An infinite buckled honeycomb sheet of MgTe, with a cell of 8.2 bohr and model ions

The sheet has two axes of 8.2 bohr at 120°, and each cell holds Mg at (1/3, 2/3, 0.75) and Te at (2/3, 1/3, −0.75), given as two fractions of those axes and a height z in bohr. The atoms are clamped model ions, with Z = 2, r_c = 1.3 for Mg, and Z = 6, r_c = 1 for Te. They repel as point charges, and attract an electron by −Z[erf(2r/r_c + 2) + erf(2r/r_c − 2)]/2r. Electrons, N = 8 per cell, move in all of three-dimensional space with kinetic energy p²/2 and repulsion 1/r (atomic units). Bound the ground-state energy per cell, e, in the limit of large periodic supercells. Then do the same for a second geometry (checkerboard sheet), with N = 8. That sheet has two perpendicular axes of 7.3 bohr, and each cell holds Mg at (0, 0, 0) and Te at (1/2, 1/2, 0), given as two fractions of those axes and a height z in bohr.

Bounds are rounded outwards (lower ones down, upper ones up). Gaps, percentages and bounds on energy differences come from the printed numbers.

From below. Replace the repulsion by erf(r/s)/r with s = 1.8, which is smaller and has a positive Fourier transform. Its energy then lies above its tangent at any reference charge (Onsager). Neutralize each ion by Gaussian clouds ∝ exp(−r²/w²), with the charges Mg 2 (w = 3); Te 6 (w = 1.9). The electrons become independent, and a cloud of charge q adds q erf(r/√(w² + s²))/r to its ion's potential, which makes it short-ranged:

r | 0.5 | 1 | 2 | 3 | 5
Mg | 0.48 | 0.11 | −0.35 | −0.15 | −0.017
Te | 1.6 | −0.53 | −0.83 | −0.21 | −0.0083

The constants per cell are −N/(s√π) = −2.508 for the electrons' self-energy, −6.770 for the clouds', and 0.586 from the leftover repulsions Σqq′ erfc(d/√(w² + w′² + s²))/d between sites at distance d. They come from these pairs, at unrounded d:

pair | d | number per cell | energy
Mg–Te | 4.966 | 3 | 0.563
Mg–Mg | 8.200 | 3 | 0.017
Te–Te | 8.200 | 3 | 0.004
Mg–Te | 9.587 | 3 | 0.002
others | – | – | 5×10⁻⁵

Neumann walls can only lower the levels, so cut space at a centred slab of thickness 12. Outside it the potential exceeds −0.014, so nothing there lies below the Fermi level, −0.180. Each screened ion's potential is negative from the walls on, so adding its mirror images lowers the potential inside and makes it periodic. Those bands are certified with 1381 cosine and plane waves, where a Schur complement for the others costs 0.0037, and on 100 k-points, where concavity in k costs 0.010. With both allowances they sum to at least −2.379, and the occupied ones, with all but the farthest waves' part of that complement, are:

band | near k = 0 | sampled range | electrons | energy
1 | −0.543 | −0.543 to −0.526 | 2 | −1.063
2 | −0.206 | −0.274 to −0.205 | 2 | −0.503
3 | −0.190 | −0.239 to −0.190 | 2 | −0.426
4 | −0.190 | −0.198 to −0.180 | 2 | −0.375
The energies total −2.367. Concavity, the farthest waves and rounding take off another 0.012.

From above. Take Bloch orbitals that vanish on the walls (1272 waves, periodic parts frozen around each of 25 k-points). Confining the electric field to the slab can only raise its energy (Thomson), which bounds the electrostatics by an Ewald sum over mirror images, whose cores only repel. The freezing damps exchange at separation r by no more than a factor 1 − (r/19)², and what lies beyond is negative and dropped.

trial state | kinetic | ions and Hartree ≤ | exchange ≤ | e ≤ | time
unpolarized | 2.890 | −9.922 | −2.040 | −9.07 | 6 s

The lower bound depends on the clouds as follows, each with its own s. The sums list the three constants in the order above, and gaps are relative to the trial state's exchange energy.

clouds | s | constants + bands | e ≥ | gap to −9.07, over 2.040 | time
points (w = 0) | 2.6 | −1.736 − 8.680 + 0.050 − 1.800 | −12.17 | 152% | 5 s
Mg 2 (w = 3); Te 6 (w = 1.9) | 1.8 | −2.508 − 6.770 + 0.586 − 2.379 | −11.08 | 99% | 5 s

At fixed clouds, s trades two losses, measured here in the best trial state: the dropped repulsion erfc(r/s)/r, mirror images included, and the energy of the density's fluctuations about its mean.

s | dropped repulsion | fluctuations | constants + bands | e ≥
0.81 | 0.181 | 3.69 | −5.572 − 7.760 + 0.402 − 0.502 | −13.44
1.3 | 0.465 | 1.77 | −3.472 − 7.313 + 0.474 − 1.111 | −11.43
1.8 | 0.878 | 0.999 | −2.508 − 6.770 + 0.586 − 2.379 | −11.08
2.2 | 1.28 | 0.682 | −2.052 − 6.321 + 0.710 − 3.609 | −11.28
2.7 | 1.85 | 0.454 | −1.672 − 5.781 + 0.907 − 5.251 | −11.80

The walls can also be moved in. The spreads are the electrons' uncertified rms z.

slab | potential outside ≥ | e ≥ (Neumann) | spread | e ≤ (Dirichlet) | spread
8 | −0.18 | −11.21 | 1.65 | −8.89 | 1.47
10 | −0.045 | −11.09 | 1.61 | −9.04 | 1.59
12 | −0.014 | −11.08 | 1.59 | −9.07 | 1.65

So −11.08 ≤ e ≤ −9.07, a gap of 0.251 per electron. Per cell it is 99% of the trial exchange energy and 22% of the upper bound's size. Narrowing the slab to 8 costs 0.13 below and 0.18 above. At s = 1.8 the two losses make up 43.7% and 49.7% of the gap, and the band sum's allowances 0.7%, which leaves 5.9% for the rest.

The second sheet. With s = 1.8 and the clouds Mg 2 (w = 3); Te 6 (w = 1.9), the pair terms include 0.620 from 4 Mg–Te at 5.162, 0.027 from 2 Mg–Mg at 7.300, 0.014 from 2 Te–Te at 7.300 and 0.001 from 2 Mg–Mg at 10.32. In a slab of 11, the floor outside is −0.014 and the bands fill to −0.166:

band | parity | near k = 0 | sampled range | electrons | energy
1 | even in z | −0.560 | −0.560 to −0.522 | 2 | −1.083
2 | even in z | −0.203 | −0.310 to −0.203 | 2 | −0.552
3 | even in z | −0.201 | −0.281 to −0.183 | 2 | −0.443
4 | odd in z | −0.212 | −0.212 to −0.166 | 2 | −0.377
The energies total −2.455. Concavity, the farthest waves and rounding take off another 0.015.

trial state | kinetic | ions and Hartree ≤ | exchange ≤ | e ≤ | time
unpolarized | 2.961 | −9.952 | −2.065 | −9.05 | 5 s

clouds | s | constants + bands | e ≥ | gap to −9.05, over 2.065 | time
points (w = 0) | 2.6 | −1.736 − 8.680 + 0.047 − 1.832 | −12.21 | 153% | 2 s
Mg 2 (w = 3); Te 6 (w = 1.9) | 1.8 | −2.508 − 6.770 + 0.662 − 2.470 | −11.09 | 99% | 1 s

s | dropped repulsion | fluctuations | constants + bands | e ≥
0.81 | 0.187 | 3.67 | −5.572 − 7.760 + 0.440 − 0.530 | −13.43
1.3 | 0.485 | 1.76 | −3.472 − 7.313 + 0.526 − 1.160 | −11.42
1.8 | 0.924 | 0.988 | −2.508 − 6.770 + 0.662 − 2.470 | −11.09
2.2 | 1.36 | 0.674 | −2.052 − 6.321 + 0.815 − 3.746 | −11.31
2.7 | 1.98 | 0.448 | −1.672 − 5.781 + 1.062 − 5.471 | −11.87

slab | potential outside ≥ | e ≥ (Neumann) | spread | e ≤ (Dirichlet) | spread
7 | −0.20 | −11.28 | some at the floor | −8.79 | 1.29
9 | −0.053 | −11.12 | 1.47 | −9.00 | 1.42
11 | −0.014 | −11.09 | 1.45 | −9.05 | 1.50

So −11.09 ≤ e ≤ −9.05, a gap of 0.255 per electron. Per formula unit, the second energy minus the first lies between −2.02 and 2.03, though the upper bounds alone differ by 0.02.